Choosing moments to bound the energy of 1-phenylhexatriene in the Hubbard model

The molecule is C₁₂H₁₂, with the SMILES C=CC=CC=Cc1ccccc1. Its 12 carbons, numbered in that order, have one π orbital each, and the 12 bonds are 1–2–…–12 and 7–12. The Hamiltonian is H = −Σ tᵢⱼhᵢⱼ + U Σ nᵢ↑nᵢ↓, where hᵢⱼ = Σσ (c†ᵢσ cⱼσ + h.c.) hops along a bond. The hopping tᵢⱼ is 1.1 on 1–2, 3–4 and 5–6, 0.9 on 2–3, 4–5 and 6–7, and 1 on the other bonds, with U = 6.

E₀ is the lowest energy of this finite lattice model with 12 π electrons. Which of 10 families of constraints raise a lower bound on it most cheaply?

Bounds are rounded outwards (lower ones down, upper ones up). Unless stated otherwise, gaps and percentages come from the printed numbers.

The Hückel levels are ±2.135, ±1.799, ±1.419, ±1.008, ±1 and ±0.484, so 12 free electrons close a shell below a gap of 0.968, at a total of −15.69. With the interaction, the best determinant found, which breaks spin symmetry with |n↑ − n↓| up to 0.93, gives E₀ ≤ −3.907, and a Lanczos vector of spin 0 over 853,776 determinants gives E₀ ≤ −5.304. Their difference, 1.397, serves as the correlation energy.

A ground state makes the matrix ⟨A†B⟩ positive semidefinite for A, B in any list of operators, and has ⟨A†(Σnᵢ − 12)⟩ = 0, so the least ⟨H⟩ under these conditions is a lower bound. The first list has 1, cᵢσ, nᵢ, nᵢ↑nᵢ↓, cᵢ↑cᵢ↓, the spins Sᵢ and their adjoints. Averaging over spin rotations, particle–hole conjugation and the symmetry (8↔12, 9↔11) leaves 228 unknown moments, and the bound is −15.692, which up to rounding is no better than dropping the interaction. No state has the optimal moments found. They make atom 2 empty, single and double with probabilities p₀ = 0.000, p₁ = 1.000 and p₂ = 0.000, for which Cauchy–Schwarz limits √(⟨h₁₂⟩² + ⟨h₂₃⟩²) to √(8p₁)(√p₀ + √p₂) = 0.00, yet they have √(1.820² + 0.815²) = 1.99.

At atom 7 the equations of motion are
  [c₇↑, H] = −0.9c₆↑ − c₈↑ − c₁₂↑ + 6n₇↓c₇↑,
  [n₇↓c₇↑, H] = 6n₇↓c₇↑ − 0.9(n₇↓c₆↑ − S⁻₇c₆↓ + c†₆↓c₇↑c₇↓) − (n₇↓c₈↑ − S⁻₇c₈↓ + c†₈↓c₇↑c₇↓) − (n₇↓c₁₂↑ − S⁻₇c₁₂↓ + c†₁₂↓c₇↑c₇↓).
They suggest some of these 10 candidates, each taken together with adjoints, spin-rotated images and i ↔ j:
- Hubbard operators: nᵢ↓cᵢ↑ on the 12 atoms
- bond hops: c†ᵢσ cⱼσ′ on the 12 bonds
- bond pairs: cᵢσ cⱼσ′ on the 12 bonds
- spin-dressed electrons: Sᶻᵢcⱼ↑ + S⁻ᵢcⱼ↓ on the 12 bonds
- charge-dressed electrons: nᵢcⱼ↑ on the 12 bonds
- assisted hops: Σσ (nᵢ,−σ − ½)c†ᵢσ cⱼσ on the 12 bonds
- spin-dressed Hubbard operators: Sᶻᵢ(nⱼ↓ − ½)cⱼ↑ + S⁻ᵢ(nⱼ↑ − ½)cⱼ↓ on the 12 bonds
- distant spin dressings: Sᶻᵢcₖ↑ + S⁻ᵢcₖ↓ on the 13 pairs i, k two bonds apart
- distant pair dressings: c†ₖ↓cᵢ↑cᵢ↓ on the 13 pairs i, k two bonds apart
- three-site density matrices: ρ ⪰ 0 on the 13 connected triples

Each round tries every candidate left. The table gives the share of the remaining gap that it closes, and in brackets the moments that it adds. Of those that close at least 2% and a third of the round's largest share, the best per added moment is kept. A row ends when its family is kept. We stop after six rounds. Figures for sets whose bounds aren't printed use unrounded values.

candidate | round 1 | round 2 | round 3 | round 4 | round 5 | round 6
Hubbard operators | 89% (68)
bond hops | 88% (236) | 3% (236) | 16% (226) | 1% (188) | 0% (188) | 0.4% (188)
bond pairs | 66% (84) | 0% (84) | 0% (74) | 1% (64) | 0% (64) | 0% (64)
spin-dressed electrons | 0% (160) | 55% (229)
charge-dressed electrons | 75% (160) | 21% (229) | 3% (355) | 12% (309) | 8% (435) | 10% (549)
assisted hops | 60% (477) | 0% (468) | 0% (468) | 0.2% (374) | 0% (374) | 0% (374)
spin-dressed Hubbard operators | 0% (178) | 45% (229) | 32% (347) | 49% (309)
distant spin dressings | 0% (167) | 21% (247) | 48% (397) | 21% (379) | 38% (493)
distant pair dressings | 0% (179) | 1% (259) | 2% (409) | 6% (373) | 7% (487) | 7% (679)
three-site density matrices | 89% (343) | 38% (316) | 36% (270)

round | added | moments | largest block | seconds for the kept set | E₀ ≥ | gap/correlation energy
1 | Hubbard operators | 296 | 20 | 0.09 | −6.406 | 79%
2 | spin-dressed electrons | 525 | 38 | 0.3 | −5.802 | 36%
3 | three-site density matrices | 795 | 38 | 1.0 | −5.622 | 23%
4 | spin-dressed Hubbard operators | 1104 | 56 | 1.8 | −5.465 | 12%
5 | distant spin dressings | 1597 | 74 | 3.4 | −5.404 | 7.2%
6 | charge-dressed electrons | 2146 | 92 | 7.7 | −5.394 | 6.4%

The spin-dressed electrons work together with the Hubbard operators: they raise the bound by under 0.001 in round 1, but by 0.604 in round 2. Once the Hubbard operators are in, the gain from three-site density matrices falls from 9.255 to 0.414. Leaving one family out of the final set multiplies its gap by 2.6 (Hubbard operators), 2.1 (spin-dressed electrons), 1.31 (three-site density matrices), 2.4 (spin-dressed Hubbard operators), 1.65 (distant spin dressings) and 1.11 (charge-dressed electrons).

Here are some uncertified moments of the optima found, beside the symmetry-averaged trial state's. Spin correlations are left out where the energy needn't fix them yet.

moment | round 1 | round 2 | round 6 | trial state
⟨n₁↑n₁↓⟩ | 0.043 | 0.045 | 0.048 | 0.048
⟨n₂↑n₂↓⟩ | 0.065 | 0.063 | 0.061 | 0.060
⟨n₃↑n₃↓⟩ | 0.060 | 0.060 | 0.060 | 0.060
⟨n₄↑n₄↓⟩ | 0.060 | 0.062 | 0.061 | 0.060
⟨n₅↑n₅↓⟩ | 0.061 | 0.061 | 0.062 | 0.061
⟨h₁₂⟩ | 1.088 | 1.082 | 1.120 | 1.143
⟨h₂₃⟩ | 0.757 | 0.615 | 0.478 | 0.430
⟨h₃₄⟩ | 1.004 | 1.032 | 1.073 | 1.106
⟨h₄₅⟩ | 0.770 | 0.641 | 0.518 | 0.440
⟨h₅₆⟩ | 1.010 | 1.029 | 1.070 | 1.106
⟨S₁·S₂⟩ | – | −0.592 | −0.613 | −0.632
⟨S₂·S₃⟩ | – | −0.307 | −0.170 | −0.131
⟨S₃·S₄⟩ | – | −0.548 | −0.565 | −0.589
⟨S₄·S₅⟩ | – | −0.324 | −0.200 | −0.137

The mean occupations per one-electron orbital, each rounded on its own, are:

level | round 1 | round 2 | round 6 | trial state
−2.135 | 1.818 | 1.753 | 1.726 | 1.717
−1.799 | 1.768 | 1.707 | 1.682 | 1.673
−1.419 | 1.687 | 1.651 | 1.626 | 1.612
−1.008 | 1.558 | 1.558 | 1.536 | 1.523
−1.000 | 1.555 | 1.554 | 1.538 | 1.527
−0.484 | 1.307 | 1.399 | 1.414 | 1.449
0.484 | 0.693 | 0.601 | 0.586 | 0.551
1.000 | 0.445 | 0.446 | 0.462 | 0.473
1.008 | 0.442 | 0.442 | 0.464 | 0.477
1.419 | 0.313 | 0.349 | 0.374 | 0.388
1.799 | 0.232 | 0.293 | 0.318 | 0.327
2.135 | 0.182 | 0.247 | 0.274 | 0.283

With the multipliers checked in interval arithmetic, the families kept give −5.394 ≤ E₀ ≤ −5.304. For other values of U, here is the bracket with the first list and Hubbard operators, and the share of it that one more family closes.

U | 1 | 2 | 4 | 8 | 16
E₀ ≤ | −12.916 | −10.595 | −7.264 | −4.126 | −2.148
E₀ ≥ | −13.043 | −11.009 | −8.195 | −5.204 | −2.884
bond hops | 0% | 3% | 4% | 2% | 1%
bond pairs | 0% | 0% | 0% | 0% | 0%
spin-dressed electrons | 54% | 57% | 55% | 56% | 59%
charge-dressed electrons | 27% | 25% | 23% | 21% | 17%
assisted hops | 0% | 0% | 0% | 0% | 0%
spin-dressed Hubbard operators | 24% | 26% | 34% | 55% | 62%
distant spin dressings | 32% | 29% | 24% | 18% | 10%
distant pair dressings | 9% | 6% | 2% | 1% | 0.1%
three-site density matrices | 16% | 22% | 30% | 45% | 61%